Free energy of the spin-½ Heisenberg antiferromagnet on the square–octagon lattice at T = 4

The infinite square–octagon lattice has sites A, B, C and D in each cell (x,y). The bonds are A–B, A–C, A–D(0,−1), B–C(−1,0), B–D, C–D and their translates, where a bare letter means cell 0. Each site has Pauli matrices σ = (X, Y, Z), and H is the sum of σᵢ·σⱼ over bonds. Bound f = −T ln tr e^(−H/T) per site.

Bounds are rounded outwards (lower ones down, upper ones up). Gaps and their scale Δ come from the printed numbers, and Δ is rounded up.

Cover the lattice with copies of a tile of N sites. The product of their Gibbs states gives Nf ≤ −T ln tr e^(−H_tile/T) + ⟨cut bonds⟩ (Gibbs–Bogoliubov). For a lower bound, put bonds related by H's symmetries in one class, and divide each coupling in the tile by the share of its class that the tiles keep. H is then the mean of that tiling's symmetric images, and as f is concave in H, Nf is at least the scaled tile's free energy.

The tile 1 = A, 2 = B, 3 = C, 4 = D has these levels.
total spin 0: −8, 0
total spin 1: −4, 0 (×2)
total spin 2: 4
The trace is e^(2) + 3e^(1) + 7 + 5e^(−1) ≈ 24.383, and the cut bonds average zero, so f ≤ −3.1938. It lacks a class of bond, and so gives no lower bound.

These are the bounds from the most compact tiles found, with times that leave out that search.
N | bonds kept | f ≥ | f ≤ | time
4 | 4 of 6 | – | −3.1938 | 0.01 s
8 | 9 of 12 | −3.9239 | −3.2379 | 0.04 s
12 | 14 of 18 | −3.5581 | −3.2485 | 2 s

Now order the sites by y, then x, then letter. Give each a shield, a few earlier sites, and let h be its bonds to earlier sites. By strong subadditivity, f is at least the mean over sites of ⟨h⟩ − T[S(site and shield) − S(shield)]. Each term alone is at least −T ln λmax(R), where R is e^(−h/T) traced over the site.
A has the earlier neighbour D(0,−1), and R = 2.227. Its shield then grows by C(−1,0), D(1,−1), D(−1,0), D(2,−1), D(3,−1).
B has the earlier neighbours A, C(−1,0), and R has eigenvalues 2.000, 2.621 (×3). Its shield then grows by D(1,−1), D(−1,0), D(2,−1), D(−2,0).
C has the earlier neighbour A, and R = 2.227. Its shield then grows by B, D(1,−1), D(2,−1), D(−1,0), D(3,−1).
D has the earlier neighbours C, B, and R has eigenvalues 2.000, 2.621 (×3). Its shield then grows by D(−1,0), D(−2,0), D(1,−1), D(2,−1).
So −ln(2.227 × 2.621 × 2.227 × 2.621) gives f ≥ −3.53. The Markov entropy decomposition instead minimizes that mean over density matrices that agree wherever their images under H's symmetries overlap, with shields grown to k sites. Its gap to the best tiling's f ≤ −3.2485 is given relative to Δ = 0.634, the most that the best lower bound lets f lie below −T ln 2.
k | unknown averages | f ≥ | gap/Δ | time
1 | 4 | −3.5232 | 43% | 0.2 s
2 | 5 | −3.4188 | 27% | 0.2 s
3 | 26 | −3.4115 | 26% | 0.3 s
4 | 94 | −3.4060 | 25% | 0.5 s
5 | 340 | −3.4060 | 25% | 3 s
6 | 1346 | −3.4060 | 25% | 20 s

These are some uncertified averages in the density matrices that attain those bounds, with a dash where none of them holds the sites.
average | k = 1 | k = 2 | k = 6
⟨XX⟩ on A, B | −0.341 | −0.300 | −0.292
⟨XX⟩ on A, D(0,−1) | −0.335 | −0.300 | −0.283
⟨ZZ⟩ on A, C(−1,0) | 0.333 | 0.115 | 0.061
⟨ZZ⟩ on D(0,−1), C(−1,0) | – | −0.292 | −0.016
⟨ZZ⟩ on C, B | 0.333 | 0.116 | 0.112

For comparison, the high-temperature series −T ln 2 − (9/4)T⁻¹ − (3/2)T⁻² + (21/8)T⁻³ is no bound. It is set beside the bounds on f here.
T | k = 4 ≥ | tiles ≤ | series
16 | −11.237 | −11.203 | −11.236
8 | −5.848 | −5.778 | −5.845
4 | −3.406 | −3.248 | −3.388
2 | −2.626 | −2.275 | −2.558
1 | −2.614 | −2.063 | −1.818